Torsional levels of (E)-2-pentene

Let φ be the C–C–C–C dihedral angle of (E)-2-pentene (SMILES C/C=C/CC). In cm⁻¹, on 2π-periodic functions,

H = −(d/dφ)F(d/dφ) + V, F = 1.95 + 0.25 cos φ + 0.13 cos 2φ,
V = 418 + 61 cos φ + 79 cos 2φ − 370 cos 3φ − 31 cos 4φ − 18 cos 5φ.

V was fitted to MP2/def2-TZVP energies along a relaxed scan (rms error 4 cm⁻¹), and F to the inverse reduced moment of inertia; the rounded numbers define H. Let E₀ < E₁ < … be the levels whose states are even in φ. Bound the ground level E₀ and the spacings above it, and find what they prove about the shape of (E)-2-pentene. All claims are about this model, not about experiment.

Bounds, including derived ones, the tabulated min U and any figure marked "at least" or "at most", are rounded outwards (lower ones down, upper ones up). Percentages come from the printed numbers.

Between 0° and 180°, V peaks at 54° (806.5) and 180° (793.0). The well at 0° has V = 139.000 and V″ = 3899.00, so its harmonic quantum is √(2·2.33000·3899.00) = 134.794 and its harmonic ground level 206.397. The well at 118° has V = 0.388 and V″ = 3040.91, so its harmonic quantum is √(2·1.75995·3040.91) = 103.459 and its harmonic ground level 52.118.

For any S(φ), Barta's inequality with exp S gives E₀ ≥ min U, where U = V − (FS′)′ − FS′². A cosine series S makes U a polynomial in cos φ, whose minimum is checked by Sturm's theorem.

S = −10.3 cos φ − 5.4 cos 2φ gives U ≈ 190.4 − 197.9 cos φ + 127.1 cos 2φ − 152.5 cos 3φ + 97.3 cos 4φ − 3.5 cos 5φ + 3.8 cos 6φ, with the minima 33.1 at 29° and 29.9 at 119°.

S = −2.6 cos φ − 1.903 cos 2φ + 2.574 cos 3φ gives a U with the minima 169 at 0°, 49.77 at 109° and 49.76 at 124°.

S = −8.923 cos φ − 6.034 cos 2φ + 0.908 cos 3φ − 0.4808 cos 4φ gives a U with the minima 50.39 at 17°, 50.33 at 110° and 50.33 at 125°.

cosines in S | best min U found | distance to the upper bound 51.508067, relative to the zero-point energy 51.1 | time
1 | 0.3 | 100% | 60 ms
2 | 29.8 | 42% | 100 ms
3 | 49.7 | 3.5% | 100 ms
4 | 50.3 | 2.4% | 200 ms
6 | 51.38 | 0.25% | 300 ms
8 | 51.490 | 0.035% | 500 ms
12 | 51.5067 | 0.0027% | 1.3 s

Excited levels need another argument. Keep cos mφ for m ≤ M. Within the omitted waves H ≥ 1.75m², and only the first 5 of them couple back, so a finite matrix bounds every level from below. That floor passes E₂ only from m ≈ √(204.3/1.75) = 10.8. The upper ends are Ritz values, and the results after this table use M = 32. Rows that would repeat the one above are left out.

M | E₀ | E₂ | time
4 | [−71, 120] | [0, 388] | 6 ms
8 | [5, 61] | [103, 212] | 9 ms
12 | [50.98, 51.82] | [195.2, 204.8] | 10 ms
16 | [51.488, 51.529] | [204.267, 204.304] | 10 ms
20 | [51.50796, 51.50822] | [204.29193, 204.29221] | 20 ms
24 | [51.508066, 51.508067] | [204.292075, 204.292077] | 20 ms
28 | [51.508066, 51.508067] | [204.292075, 204.292076] | 20 ms

In this table Barta's bound with 4 cosines is passed at M = 12. The lowest harmonic level, 52.118, is too high by at least 0.60.

With E₁ in [152.0543, 152.0544], the spacing E₁ − E₀ is 100.54 to 100.55. The same truncation works in the other sector, where the bounds are subtracted before rounding. Among sin mφ, the lowest level is at most 2×10⁻⁹ above E₀. E₀ is about 741.5 below the lowest peak, at 180°.

Which levels belong to the well at 0°? A Ritz vector's residual, over the certified distance to the neighbouring levels, bounds the error in any probability (Davis–Kahan), here by 2×10⁻⁵. The weights from 0° to 54°, with its symmetric images, are:

level | energy | weight
E₀ | [51.508066, 51.508067] | ≤ 0.001
E₁ | [152.0543, 152.0544] | ≤ 0.001
E₂ | [204.292075, 204.292076] | ≥ 0.999

So E₂ is the first of these levels to lie mostly in that range, and it is below the well's rim, 806.5. That conformer of (E)-2-pentene is 152.78 to 152.79 cm⁻¹ above the ground level. Against the well at 118°, the minima alone would say 138.61, and the harmonic levels 154.28.

Gaps and ratios use the printed bounds unless stated. Intermediate decimals and uncertified values are each rounded from full precision, but the harmonic levels and the differences between wells use the printed ones.